Ground state of 22 particles with the logarithmic repulsion −ln r on an open cylinder

22 identical classical particles lie on the cylinder ρ = 1, 0 ≤ z ≤ 8 (ρ is the distance from the z axis). Each of the 231 pairs adds v = −ln r, with r the straight-line distance. Enclose the lowest energy E₀ over all configurations.

Bounds, including the cost of any other n, are rounded outwards (lower ones down, upper ones up). Gaps come from the printed bounds.

The tangent in r² at r = 5.97 gives v ≥ −1.2868 − 0.014029r² (rounded outwards). All points lie in a ball of squared radius 17, so Σ_pairs r² ≤ 8228, and E₀ ≥ −413. A regular 22-gon at ρ = 1 has the distances 0.285, 0.563, 0.831, 1.081, 1.31, 1.511, 1.683, 1.819, 1.919, 1.98, 2. Unrounded, they give v = 1.2566, 0.57365, 0.18533, −0.078147, −0.26981, −0.41310, −0.52028, −0.59843, −0.65180, −0.68292, −0.69315, so E₀ ≤ −34.

The best of 600 numerical descents (point group C2h), with its particles grouped by place on the meridian, and with distances and energies from the unrounded positions:
particles | ρ | z | azimuths φ (°) | nearest r | Σv within
8 | 1 | 0 | 0 44 90 135 180 225 270 316 | 0.76 to 0.77 | −8.3172
2 | 1 | 2.406 | 102 258 | 1.955 | −0.6706
1 | 1 | 3.646 | 0 | 1.989 | 0
1 | 1 | 4.354 | 180 | 1.989 | 0
2 | 1 | 5.594 | 78 282 | 1.955 | −0.6706
8 | 1 | 8 | 0 45 90 136 180 224 270 315 | 0.76 to 0.77 | −8.3172
Pairs between rows add −280.6676. The total, verified and rounded up, gives E₀ ≤ −298.643.

Let K(x, x′) = Σ_m K_m(s, s′) cos m(φ − φ′), s being the place on the meridian. If each K_m is a positive semidefinite form in a few functions of s, then Σ_ij K, with i = j included, is a sum of squares. Subtracting it and sharing the one-body terms among the pairs gives E₀ ≥ 231 min [v − 2K(x, x′) + W(x) + W(x′)] with W = −K(x, x)/21. With functions adapted to the trial configuration above, a semidefinite program picks K at sampled positions, and the minimum is then bounded rigorously on small cells that cover all positions. Its dual, the relaxed optimum, is a pair distribution that no configuration need have. The table gives its (uncertified) particle count and mean z in zones cut midway between the rows above. Gaps are relative to 22a|v′(a)| = 22.0, with a = 0.766 the median nearest distance.
functions for m = 0, 1, … | relaxed optimum | lower bound | gap | seconds
6 4 | 9.1 at 0.16, 0.73 at 2.32, 1.18 at 3.3, 1.25 at 4.73, 1.31 at 6.27, 8.43 at 7.92 | −310.4 | 53% | 6.4
8 6 3 | 8.2 at 0.01, 2.05 at 2.41, 0.78 at 3.43, 0.74 at 4.63, 2.03 at 5.6, 8.2 at 7.99 | −304.40 | 26% | 5.9
11 9 7 4 | 8.01 at 0.01, 2.01 at 2.31, 1.07 at 3.79, 0.91 at 4.25, 2 at 5.7, 8 at 7.99 | −300.01 | 6.2% | 9.7
13 12 12 10 8 2 | 7.92 at ≈0, 2.09 at 2.36, 1.07 at 3.81, 0.92 at 4.22, 2.09 at 5.65, 7.91 at 8 | −298.881 | 1.1% | 22
13 12 12 12 12 9 4 | 7.89 at ≈0, 2.12 at 2.35, 1.09 at 3.85, 0.9 at 4.19, 2.12 at 5.66, 7.88 at 8 | −298.778 | 0.61% | 24

A harmonic costs nothing on a thin ring where its own sum vanishes. On the trial's first row of 8, the unrounded angles give Σ_ij cos m(φ − φ′) = 0.0008, 0.001, 2×10⁻⁵, 2×10⁻⁷, 0.0001, 0.01 for m = 1 to 6. Most of the best kernel's gap of 0.135 is lost in passing from sampled positions to whole cells.

The number n of particles with 1.25 < z < 6.75 is 6 in the trial and 6.23 in the best kernel's relaxed optimum. Once n is fixed, pairs with two, one or no particles there can have separate minima. For n = 6 a new kernel gives 15 × (−1.305274) + 96 × (−1.296452) + 120 × (−1.288968) ≥ −298.715. One more kernel is made for n = 0 to 5 together and one for n = 7 to 22 together (93 s in all), and each n takes the best bound from any kernel, the earlier ones included:
n | E, at least
0 to 3 | −297.660
4 | −298.082
5 | −298.485
6 | −298.715
7 | −298.540
8 | −298.086
9 to 22 | −297.664
Every ground state thus has n = 6, and any other n costs at least 0.1 more. In all, −298.715 ≤ E₀ ≤ −298.643, a gap of 0.33% against the tangent's 520%.